Temple and Schur bounds for Ni₄ as a centred triangle

All 4 sites are Ni²⁺ (s = 1). H = Σ J Sᵢ·Sⱼ over 6 bonds (model values, cm⁻¹):
J = 12 on 2–3, 2–4, 3–4
J = −8 on 1–2, 1–4
J = −7 on 1–3
Bound E(S), the lowest energy of total spin S, and find the ground state's spin.

Bounds are rounded outwards (lower ones down, upper ones up), and the squared elements w and the terms of Schur's sum are rounded up. Errors and differences come from the printed numbers.

With S(…) summing spins, H is H₀ = 12 S₂·S₄ + 12 S(2,4)·S₃ − 8 S₁·S(2,3,4) plus V = S₁·S₃. If S(2,4) and S(2,3,4) have spins a and b, H₀ has Kambe's levels ε = 10 b(b+1) − 4 S(S+1) − 28. Also S₁·S₃ ≥ −1×(1 + 1) = −2.

By Weyl, a sector's nth level is at least its nth ε − 2; ρ is this bound for n = 2. Its first Kambe state has ⟨H⟩ = η ≥ E, where each bond of V adds J × projection factors × the dot product of the groups it joins. V's squared elements w to other states follow from 6j symbols, and only nonzero ones are listed. Temple gives E ≥ η − Σw/(ρ − η) if η < ρ. The Schur complement gives E ≥ L if L < ρ and Σ w/(ε − 2 − L) ≤ η − L.

S = 1, 6 multiplets: (a, b) = (1, 0) at ε = −36, (0, 1) at −16, (1, 1) at −16, (2, 1) at −16, …
  η = −36 + 0 = −36, and ρ = −18.
  To (1, 1) at −16: w < 1.3334
  Temple: E ≥ −36 − 1.3334/18 ≥ −36.0741.
  Schur: L = −36.0738 works, as 1.3334/18.0738 ≤ 0.073776 ≤ 0.0738.

S = 2, 6 multiplets: (a, b) = (0, 1) at ε = −32, (1, 1) at −32, (2, 1) at −32, (1, 2) at 8, …
  η = −32 + 1 = −31. The lowest ε is degenerate, so Weyl's E ≥ −34 stands.

Diagonalization certifies −36.068163 ≤ E(1) ≤ −36.068162. Errors from that upper end, relative to η − E ≈ −36 + 36.068162 = 0.068162, with Schur and Ritz keeping the lowest Kambe states exactly:
  Weyl: ≥ −38 (2834%)
  Temple: ≥ −36.0741 (8.7%)
  1 state: ≥ −36.0738 (8.3%), ≤ −36 (100%)
  4 states: ≥ −36.068163 (<0.01%), ≤ −36.068137 (0.037%)

For other spins Weyl gives E(3) ≥ −18 from (1, 2), E(0) ≥ −10 from (0, 1), E(4) ≥ 10 from (2, 3). So S = 1 is lowest, by between −34 + 36.068162 = 2.068162 and −31 + 36.068163 = 5.068163 cm⁻¹.